Glauber dynamics of the hard-core gas on the pyrochlore lattice

Every site of the pyrochlore lattice (each site has 6 neighbours) has a particle (●) or none (○). A configuration's weight has a factor 0 per bond with both ends occupied and 1/5 per particle. At rate 1 each site is redrawn given the rest. Bound the generator's least nonzero decay rate Δ, for all large periodic systems whose sides are multiples of 6 cells.

All bounds and ranges are rounded outwards (lower limits down, upper ones up). The percentage width comes from the printed bounds.

Dobrushin's bound. A one-site difference between two coupled copies heals at rate 1. It spreads to a neighbour no faster than its influence, the total variation by which it changes that neighbour's law. So Δ ≥ 1 − Σ influence. Throughout, outside neighbours are treated as independent, even if shared or adjacent, which only adds cases. A site's law, as one neighbour (the partner) changes, with one row for each value of its odds:
other neighbours | odds ●:○ without the partner | P(●) if the partner is ●, ○ | influence
●●●●● | 0:1 | 0, 0 | 0
○○○○○ | 1:5 | 0, 1/6 | 1/6
Here 1 − (6·1/6) is 0, so it fails.

Pairs. Minus the generator is a sum H of projectors hₓ = 1 − (conditional average over site x), which commute unless adjacent, so H² ≥ H + Σ{h,h′} over bonds. Also {h,h′} ≥ −c(h + h′), with c the two sites' maximal correlation given the rest. The largest distinct values:
their odds without each other | joint weights | c²
1:5, 1:5 | [[0,1], [1,5]] | 1²/(1·6·1·6) = 1/36
So the largest c equals the largest influence, and this gains nothing on Dobrushin.

Clusters. A semidefinite program shares the products in H² among the bonds and the connected sets of k sites, so that each set's Σb{h,h′} + Σah is ≥ 0 for every boundary. Then Δ ≥ 1 − Σa, summed over the sets that contain a site.
k | shapes | boundary cases | Δ ≥ (each a constant) | Δ ≥ (each a depends on the neighbours) | unknowns in the latter | seconds
2 | 1 | 2 | none | none | 1 | 0.02
3 | 2 | 10 | 0.499 | 0.499 | 7 | 0.03
4 | 3 | 26 | 0.666 | 0.666 | 16 | 0.07
5 | 5 | 89 | 0.667 | 0.667 | 42 | 0.5
Without the positive products of non-neighbours, k = 5 gives 0.665.

Upper bound. Δ ≤ ⟨H²⟩/⟨H⟩ for any test function. Take Σεₓuₓ, with u = 1, 0 on ●, ○ and ε having phases in multiples of π/3 whose differences have mean cosine −1/3 (averaging over the pattern's symmetric images gives every such bond that mean). With dₓ = hₓuₓ, the ratio is 1 + 2Σ_bonds Re(ε*ε′)⟨dd′⟩/Σ_sites |ε|²⟨d²⟩. Each average lies between its extremes over all boundary conditions of a surrounding patch:
patch | ⟨d²⟩ | ⟨dd′⟩ | Δ ≤
10 sites (0.01 s) | 0.06 to 0.126 | 0.0065 to 0.0199 | 0.897
14 sites (0.02 s) | 0.06 to 0.115 | 0.0065 to 0.0183 | 0.887
20 sites (0.3 s) | 0.0603 to 0.0955 | 0.0065 to 0.0152 | 0.864
Per cell, the last is 1 + (−8·0.0065)/(4·0.0955). So 0.667 ≤ Δ ≤ 0.864, a width of 23% of the upper bound.